Hydrogen in a hard sphere with a field gradient and an electric field

In atomic units and without spin, H = ½p² − 1/r − 0.07(2z² − x² − y²) + 0.4z in the continuum ball r < 3, with ψ = 0 at its wall. Enclose E, the lowest level with L_z = 0. Levels are counted within that sector.

Bounds are rounded outwards (lower ones and floors down, upper ones up). Gaps come from the printed numbers.

Split off U = −0.07(2z² − x² − y²) + 0.4z, which is at least −1.26 − 1.2 = −2.46 in the ball. The rest separates, and local energies bound its first levels:
level | orbital | at least | with U = −2.46
1 | 1s | −0.424 | −2.884
2 | 2p | 0.481 | −1.979
3 | 2s | 1.111 | −1.349
4 | 3d | 1.292 | −1.168
5 | 4f | 2.203 | −0.257
6 | 3p | 2.516 | 0.056
7 | 5g | 3.237 | 0.777

Try f = (3 − r)Y(0, 0), where Y(ℓ, m) are normalized spherical harmonics with Condon–Shortley signs.
  (2z² − x² − y²)Y(0, 0) = r²[(2√5/5)Y(2, 0)], and ⟨r²⟩ = 18/7.
  zY(0, 0) = r[(√3/3)Y(1, 0)], and ⟨r⟩ = 3/2.
With ⟨½p²⟩ = 5/9 and ⟨1/r⟩ = 5/6, E ≤ 5/9 − 5/6 ≤ −0.277, and the variance is 0.4682. Temple's bound E ≥ ⟨H⟩ − variance/(ρ − ⟨H⟩) needs a floor ρ under level 2 but above ⟨H⟩, and −1.979 is too low.

To raise it, replace U by sU − 2.46(1 − s), so that every level rises with s. A floor ρ for one level then stays valid at larger s. There, each negative root of (H − ρ)v = μ(H − ρ)²v in a basis gives a floor ρ + 1/μ for one of the levels below (Lehmann). With 105 polynomials, and each s chosen beforehand from their Ritz values:
s | floor used | new floors, from level 1 | seconds, given the matrices
0.3 | 0.777 for level 7 | −2.157, −1.312, −0.623, −0.462, 0.426, 0.742 | 0.005
0.4 | 0.742 for level 6 | −1.920, −1.098, −0.385, −0.223, 0.652 | 0.005
0.75 | 0.652 for level 5 | −1.121, −0.376, 0.449, 0.612 | 0.005
0.8 | 0.612 for level 4 | −1.012, −0.275, 0.568 | 0.004
1 | 0.568 for level 3 | −0.589, 0.129 | 0.004
With ρ = 0.129 as the floor for level 2, the single function f gives E ≥ −0.2778 − 0.4682/0.4068 ≥ −1.5. Three orthogonal functions, each normalized, do better:
function | row of H | row of H² | coefficient
(3 − r)Y(0, 0) | −0.278, 0.441, 0.370 | 0.5453, 0.6207, 0.0605 | 5
(3 − r)(r − 3/2)Y(0, 0) | 0.441, 1.167, 0.245 | 0.6207, 3.3337, 0.6247 | −1
r(3 − r)Y(1, 0) | 0.370, 0.245, 0.373 | 0.0605, 0.6247, 0.9368 | −1
That mixture has ⟨H⟩ ≈ −13.03/27 ≈ −0.483, ⟨H²⟩ ≈ 12.3404/27 ≈ 0.4571 and variance 0.224, so −0.85 ≤ E ≤ −0.48.

Lehmann's lower bound is Temple's for the best mixture. Here it and Ritz's upper bound use polynomials in r, x, y and z that vanish at the wall, and Δ ≈ 0.718 is the distance to level 2.
degree | functions | Lehmann from 0.129 | Ritz | gap/Δ | seconds, given the matrices
1 | 1 | −1.5 | −0.2 | 1.8 | 0.003
2 | 3 | −0.85 | −0.50 | 0.49 | 0.003
3 | 6 | −0.622 | −0.571 | 0.071 | 0.003
4 | 10 | −0.5900 | −0.5855 | 0.0063 | 0.003
5 | 15 | −0.58865 | −0.58801 | 8.9e-4 | 0.004
7 | 28 | −0.588424 | −0.588386 | 5.3e-5 | 0.004
9 | 45 | −0.58839078 | −0.58839027 | 7.1e-7 | 0.005
The first floor, −1.979, is below E itself.

The best function has ⟨2z² − x² − y²⟩ ≈ 1.48 (f has 0) and ⟨z⟩ ≈ −0.764 (f has 0), and its largest weights are 0.7903 on Y(0, 0), 0.1698 on Y(1, 0), 0.0353 on Y(2, 0), 0.0042 on Y(3, 0) and 4.0e-4 on Y(4, 0) (uncertified).

Scaling the applied fields:
factor | steps in s | level 2's floor before | after | lower | upper
0.1 | 1 | 0.235 | 0.462 | −0.42507 | −0.42506
0.3 | 1 | −0.257 | 0.345 | −0.43465 | −0.43464
0.7 | 3 | −1.241 | 0.261 | −0.49350 | −0.49349
1 | 5 | −1.979 | 0.129 | −0.58840 | −0.58839
1.3 | 5 | −2.717 | 0.005 | −0.74237 | −0.74236